Ground-state phase diagram of the Blume–Capel model on the square lattice

The infinite square lattice consists of the integer points (x, y), with metric R² = x² + y². Each site has a spin S = 0 or ±1, and H = Σ J SᵢSⱼ + Σ D Sᵢ², counting each pair once, with couplings labelled by symmetry class.

class | R² | example | pairs per site
1 | 1 | (0,0) to (1,0) | 2
3 | 4 | (0,0) to (2,0) | 2

Bound the ground-state energy per site, E₀, for all real J₁, J₃ and D.

With spatial averages Q = ⟨S²⟩ and C = ⟨SᵢSⱼ⟩, the energy per site is E = DQ + 2J₁C₁ + 2J₃C₃. An inequality that holds in every state of a small cluster can be averaged over all the cluster's symmetry images. That makes it a linear constraint on these moments in any configuration, periodic or not. Below, a, b, c, … are the values on a cluster's sites, in order, and brackets give the classes of their pairs.

On the pair a (0,0), b (2,0) [in class 3], the integer N = a−b has ⟨N⟩ = 0 and ⟨N²⟩ = 2Q − 2C₃, so N(N−1) ≥ 0 gives L₁ = Q − C₃ ≥ 0.
On the straight row a (0,0), b (1,0), c (2,0) [ab, bc in class 1; ac in 3], a² + c² − ab + 2ac − bc ≥ 0 in all 3³ states, so L₂ = Q − C₁ + C₃ ≥ 0.
On the sites of L₂, a² + c² + ab + 2ac + bc ≥ 0 in all 3³ states, so L₃ = Q + C₁ + C₃ ≥ 0.
On the sites of L₂, −ab + ac − bc ≥ −1 in all 3³ states, so L₄ = 1 − 2C₁ + C₃ ≥ 0.
On the sites of L₂, ab + ac + bc ≥ −1 in all 3³ states, so L₅ = 1 + 2C₁ + C₃ ≥ 0.
On the sites of L₂, a² + 2b² + c² − 3ab + 2ac − 3bc ≥ 0 in all 3³ states, so L₆ = 2Q − 3C₁ + C₃ ≥ 0.
On the sites of L₂, a² + 2b² + c² + 3ab + 2ac + 3bc ≥ 0 in all 3³ states, so L₇ = 2Q + 3C₁ + C₃ ≥ 0.

These, with the obvious 1 − Q ≥ 0, enclose a polytope with 6 vertices. As E is linear, its least value at a vertex bounds E₀ from below.

vertex | k with Lₖ = 0 | Q | C₁ | C₃ | E
I | 1, 4, 6 | 1 | 1 | 1 | 2J₁ + 2J₃ + D
II | 1, 2, 3, 6, 7 | 0 | 0 | 0 | 0
III | 1, 5, 7 | 1 | −1 | 1 | 2J₃ + D − 2J₁
IV | 3, 5, 7 | 2/3 | −1/3 | −1/3 | (2D − 2J₁ − 2J₃)/3
V | 2, 3, 4, 5 | 1 | 0 | −1 | D − 2J₃
VI | 2, 4, 6 | 2/3 | 1/3 | −1/3 | (2J₁ − 2J₃ + 2D)/3

Periodic structures realize these:
I: S = −1 everywhere.
II: S = 0 everywhere.
III: S = −1 where x + y ≡ 0 mod 2; otherwise S = +1 (2-site √2×√2 cell).
IV: S = −1 where x − y ≡ 0 mod 3; S = +1 for 1; otherwise S = 0 (3-site cell).
V: S = −1 where x − y ≡ 0, 1 mod 4; otherwise S = +1 (4-site cell).
VI: S = −1 where x − y ≡ 0, 1 mod 6; S = +1 for 3, 4; otherwise S = 0 (6-site cell).

As all 6 are realized, the bound is always exact. A realized vertex is a ground state wherever no adjacent vertex (in brackets) is lower:
I: 2J₁ + 2J₃ + D ≤ 0 (II), J₁ ≤ 0 (III), J₁ + 2J₃ ≤ 0 (V), 4J₁ + 8J₃ + D ≤ 0 (VI).
II: 2J₁ + 2J₃ + D ≥ 0 (I), 2J₃ + D ≥ 2J₁ (III), D ≥ J₁ + J₃ (IV), D ≥ 2J₃ (V), J₁ + D ≥ J₃ (VI).
III: J₁ ≥ 0 (I), 2J₁ ≥ 2J₃ + D (II), 4J₁ ≥ 8J₃ + D (IV), J₁ ≥ 2J₃ (V).
IV: J₁ + J₃ ≥ D (II), 8J₃ + D ≥ 4J₁ (III), 2J₁ + D ≥ 4J₃ (V).
V: J₁ + 2J₃ ≥ 0 (I), 2J₃ ≥ D (II), 2J₃ ≥ J₁ (III), 4J₃ ≥ 2J₁ + D (IV), 2J₁ + 4J₃ ≥ D (VI).
VI: 4J₁ + 8J₃ + D ≥ 0 (I), J₃ ≥ J₁ + D (II), D ≥ 2J₁ + 4J₃ (V).

The last table starts from the box in which each moment has its own range, and admits the Lₖ by cluster size. It counts the region's vertices and those that a structure realizes. The searches whose results were kept took 0.02 s, with candidate clusters and inequalities already listed.

inequalities | vertices | realized | relative volume
none | 8 | 2 | 5.14
up to 2 sites | 8 | 2 | 3.86
up to 3 sites | 6 | 6 | 1.00